The monomer–dimer gas on a two-dimensional net with coordination 2, 3 and 5

The infinite net has sites A to E in each cell (r₁,r₂). The bonds are A–B, A–C(−1,0), B–D, B–D(0,−1), C–C(0,1), C–E, C–E(0,−1), D–D(0,1), D–E and their translates, where a bare letter means cell 0. Dimers cover bonds, no two sharing a site, with activity z = 1. Bound the pressure p = lim (ln Z)/N per site.

Bounds are rounded outwards (lower ones down, upper ones up). Gaps and percentages come from the printed numbers.

By Heilmann–Lieb the matching polynomial's roots are real, with squares x ≤ 4(5 − 1) = 16. So p is the mean of g(x) = ½ ln(1 + x), whose derivatives alternate in sign. By Godsil, ⟨xᵏ⟩ counts closed walks of length 2k on the tree of self-avoiding paths.

From A, the paths of 1, 2, … steps number 2, 6, 20, 52, 138, and the closed walks of 2, 4, … steps 2, 2² + 2 + 4 = 10, 2³ + 2×2×6 + 2² + 4² + 20 = 72, then 608 and 5554.
From B, the paths of 1, 2, … steps number 3, 9, 26, 70, 180, and the closed walks of 2, 4, … steps 3, 3² + 1 + 2×4 = 18, 3³ + 2×3×9 + 1² + 2×4² + 26 = 140, then 1224 and 11388.
From C, the paths of 1, 2, … steps number 5, 13, 32, 88, 226, and the closed walks of 2, 4, … steps 5, 5² + 1 + 2×4 + 2×2 = 38, 5³ + 2×5×13 + 1² + 2×4² + 2×2² + 32 = 328, then 3018 and 28872.
From D, the paths of 1, 2, … steps number 5, 14, 34, 88, 226, and the closed walks of 2, 4, … steps 5, 5² + 3×2 + 2×4 = 39, 5³ + 2×5×14 + 3×2² + 2×4² + 34 = 343, then 3201 and 30973.
From E, the paths of 1, 2, … steps number 3, 12, 32, 74, 194, and the closed walks of 2, 4, … steps 3, 3² + 3×4 = 21, 3³ + 2×3×12 + 3×4² + 32 = 179, then 1651 and 15891.
With two rings of 3 bonds per cell, the mean first departs from that on the tree of all non-reversing paths at k = 3: 1074/5 − 6×2/5 = 1062/5.

For k = 0, 1, …, the moments mₖ = ⟨xᵏ⟩ begin 1, 18/5, 126/5, 1062/5, 9702/5, 92678/5, 182202, 9136684/5. The means of (16 − x)xᵏ begin 62/5, 162/5, 954/5, 1458, 62554/5, 571838/5.

A Gauss, Radau or Lobatto rule replaces the spectrum by a few weighted nodes with the same moments up to order K, fixing none, one or both ends of x's range as nodes. The others are the roots of a polynomial that is orthogonal under the weight which vanishes at those ends. The rule integrates a Hermite interpolant of g, whose remainder has one sign, so rules with a node at 0 give lower bounds and the others upper bounds.
K = 1: Lobatto gives (31/40) g(0) + (9/40) g(16), so p ≥ 0.318.
   Gauss gives g(18/5), so p ≤ 0.764.
K = 2: Radau gives (17/35) g(0) + (18/35) g(7), so p ≥ 0.534.
   Radau gives 0.9263 g(81/31) + (153/2075) g(16) ≈ 0.5949 + 0.1045, so p ≤ 0.700.
K = 3: Lobatto gives (457/1060) g(0) + 0.5441 g(53/9) + (9/364) g(16) ≈ 0 + 0.525 + 0.035, so p ≥ 0.560.
   Gauss, from the roots of 17x² − 169x + 180, gives 0.6824 g(1.213) + 0.3176 g(8.728) ≈ 0.2710 + 0.3613, so p ≤ 0.633.
K = 4: Radau, from the roots of 5x² − 63x + 146, gives (113/365) g(0) + 0.4609 g((63 − √1049)/10) + 0.2295 g((63 + √1049)/10) ≈ 0 + 0.323 + 0.270, so p ≥ 0.593.
   Radau, from the roots of 457x² − 4131x + 3762, gives 0.64019 g(1.0275) + 0.35237 g(8.0119) + 0.007443 g(16) ≈ 0.22624 + 0.38735 + 0.01054, so p ≤ 0.625.
K = 5: Lobatto, from the roots of 171x² − 2007x + 4124, gives 0.2840 g(0) + 0.4542 g(2.656) + 0.2595 g(9.081) + 0.002337 g(16) ≈ 0 + 0.294 + 0.300 + 0.003, so p ≥ 0.597.
   Gauss, from the roots of 1017x³ − 15881x² + 60184x − 32472, gives 0.5170 g(0.6447) + 0.3098 g(4.935) + 0.1732 g(10.04) ≈ 0.129 + 0.276 + 0.208, so p ≤ 0.613.
K = 6: Radau, from the roots of 16236x³ − 298863x² + 1531961x − 1842014, gives 0.22246 g(0) + 0.40616 g(1.7333) + 0.23542 g(6.3241) + 0.13596 g(10.350) ≈ 0 + 0.2042 + 0.2344 + 0.1651, so p ≥ 0.6037.
   Radau, from the roots of 4637556x³ − 68274837x² + 236990219x − 113967810, gives 0.4885 g(0.5713) + 0.3128 g(4.421) + 0.1980 g(9.729) + 0.0007099 g(16) ≈ 0.1104 + 0.2644 + 0.2349 + 0.0010, so p ≤ 0.6107.

Gaps are relative to the last row's midpoint, p ≈ 0.607, and some odd K are skipped.
K | p ≥ | p ≤ | gap/p
6 | 0.6037 | 0.6107 | 1.2%
7 | 0.6045 | 0.6080 | 0.58%
8 | 0.6059 | 0.6076 | 0.28%
10 | 0.60644 | 0.60687 | 0.071%
12 | 0.60657 | 0.60669 | 0.020%
14 | 0.606605 | 0.606636 | 0.0051%
15 | 0.606608 | 0.606625 | 0.0028%
These rules and 15 exact moments took 0.8 s. The Mayer series begins 9/5 − 63/10 + 177/5 − 4851/20 ≈ −211.7, with growing terms. At K = 8, knowing only x ≤ 32 gives p ≤ 0.6078, and having no ceiling p ≤ 0.6080, which multiply the gap by 1.1 and 1.2.

The covered share of the sites is ρ = ⟨zx/(1 + zx)⟩. Its derivatives in x alternate too, and the rules without the top node are Padé approximants. These are the first few.
ρ ≤ 18z/(5 + 18z) ≤ 0.7827
ρ ≥ 18z/(5 + 35z) = 0.4500
ρ ≤ (306z + 900z²)/(85 + 845z + 900z²) ≤ 0.6591
ρ ≥ (90z + 504z²)/(25 + 315z + 730z²) ≥ 0.5551
ρ ≤ (18306z + 157716z² + 162360z³)/(5085 + 79405z + 300920z² + 162360z³) ≤ 0.6178
K = 15 gives 0.59706 ≤ ρ ≤ 0.59721. The Bethe approximation, which ignores rings, gives p ≈ 0.6082, and that lies 0.26% of p above the upper bound.